Coupled CH₃ and CD₃ tops in 2,6-dimethylpyridine

In 2,6-dimethylpyridine (SMILES Cc1cccc(C)n1), top 1 is a CH₃ on C and top 2 a CD₃ on C. Let φᵢ be top i's angle from the potential's minimum, right-handed about the bond that points out to it. With pᵢ = −i∂/∂φᵢ, yᵢ = 1 − cos 3φᵢ and sᵢ = sin 3φᵢ, the model on the torus is, in cm⁻¹,

H = 5.36p₁² + 2.74p₂² − 0.14p₁p₂ + 44y₁ + 44y₂ + 7y₁y₂ − 2s₁s₂.

The potential was fitted to MP2/def2-TZVP energies of relaxed structures (rms error 9 cm⁻¹), and the kinetic terms come from the moments of inertia; the rounded numbers define H. Each pᵢ is conserved modulo 3. Let E(σ₁,σ₂) be the lowest level with pᵢ ≡ σᵢ, and bound E(0,0), E(1,0), E(0,1), E(1,1) and E(1,−1) well enough to order them. All claims are about this model, not about experiment.

Bounds, including derived ones and the separated tops' levels, are rounded outwards (lower ones down, upper ones up), unless marked ≈. The percentage comes from the printed numbers.

First separate the tops, using −0.14p₁p₂ ≥ −0.07(p₁² + p₂²), 7y₁y₂ ≥ 0 and −2s₁s₂ ≥ −(s₁² + s₂²). Then H ≥ h₁ + h₂, with h₁ = 5.29p₁² + 44y₁ − s₁² and h₂ = 2.67p₂² + 44y₂ − s₂². Plane waves with a bounded tail give their two lowest levels from below: h₁ has 27.737 and 87.529 for σ = 0, and 28.991 and 73.778 for σ = ±1; h₂ has 20.93 and 60.946 for σ = 0, and 21.058 and 58.511 for σ = ±1. The sum of the two tops' lowest levels bounds a sector's lowest level. The smaller sum with one top excited, β, bounds its next level.

sector | separable bound | β
(0,0) | 48.667 | 88.683
(1,0) | 49.921 | 89.937
(0,1) | 48.795 | 86.248
(1,1) | 50.049 | 87.502
(1,−1) | 50.049 | 87.502

Against the upper bound E(0,0) ≤ 50.5676313 found below, this is 1.90 too low (3.8% of E(0,0), in 400 ms), whereas the product state closest to the last Ritz vector below gives E(0,0) ≤ 50.5768, 0.0092 higher. Switching on one coupling at a time (uncertified), −0.14p₁p₂ moves the level by −0.0013 and leaves a slack of 0.38; 7y₁y₂ moves the level by 0.75 and leaves a slack of 0.75; −2s₁s₂ moves the level by −0.0055 and leaves a slack of 0.77.

In waves with pᵢ = σᵢ + 3kᵢ, the diagonal is the kinetic energy plus 95, and the elements for a step in (p₁, p₂) are −25.5 for ±(3, 0), −25.5 for ±(0, 3), 2.25 for ±(3, 3) and 1.25 for ±(3, −3). Keep |kᵢ| ≤ M. The Ritz vector's mean and variance, evaluated exactly, go into Temple's inequality with β. In the table it first beats the separable bound at M = 2, where it is 50.5997 − 8.3700/(88.683 − 50.5997) ≈ 50.380 for E(0,0). Differences between sectors are taken before the levels' bounds are rounded.

M | E(0,0) | E(1,0) − E(0,0) | E(0,1) − E(0,0) | E(1,1) − E(1,−1) | time
1 | [44.5, 52.7] | [−9, 10] | [−10, 9] | [−12, 12] | 9 ms
2 | [50.37, 50.60] | [0.92, 1.43] | [−0.26, 0.38] | [−0.48, 0.48] | 20 ms
3 | [50.5659, 50.5678] | [1.2000, 1.2040] | [0.1117, 0.1190] | [−0.007, 0.005] | 30 ms
4 | [50.5676257, 50.5676317] | [1.2020, 1.2022] | [0.11671, 0.11675] | [−0.001010, −0.000964] | 50 ms
5 | [50.5676312, 50.5676313] | [1.2021, 1.2022] | [0.11673, 0.11674] | [−0.00098703, −0.00098694] | 80 ms

The sign of E(1,0) − E(0,0) is fixed at M = 2, the sign of E(0,1) − E(0,0) is fixed at M = 3 and the sign of E(1,1) − E(1,−1) is fixed at M = 4. The last row's bounds also put E(1,0) − E(0,1) in [1.0853, 1.0854] and E(1,1) − E(1,0) in [0.11847, 0.11849], so the order in 2,6-dimethylpyridine is E(0,0) < E(0,1) < E(1,0) < E(1,1) < E(1,−1). The splitting E(1,0) − E(0,0) is 36.038 to 36.042 GHz. For independent tops the splittings would add; here the mean of E(1,±1) departs from that by an amount in [0.00223, 0.00224]. Alone, and uncertified, −0.14p₁p₂ would make E(1,1) − E(1,−1) equal to −0.0014, and −2s₁s₂ to 1.7×10⁻⁸.

Gaps and ratios use the printed bounds unless stated. Intermediate decimals and uncertified values are each rounded from full precision. The conclusions use the row M = 5.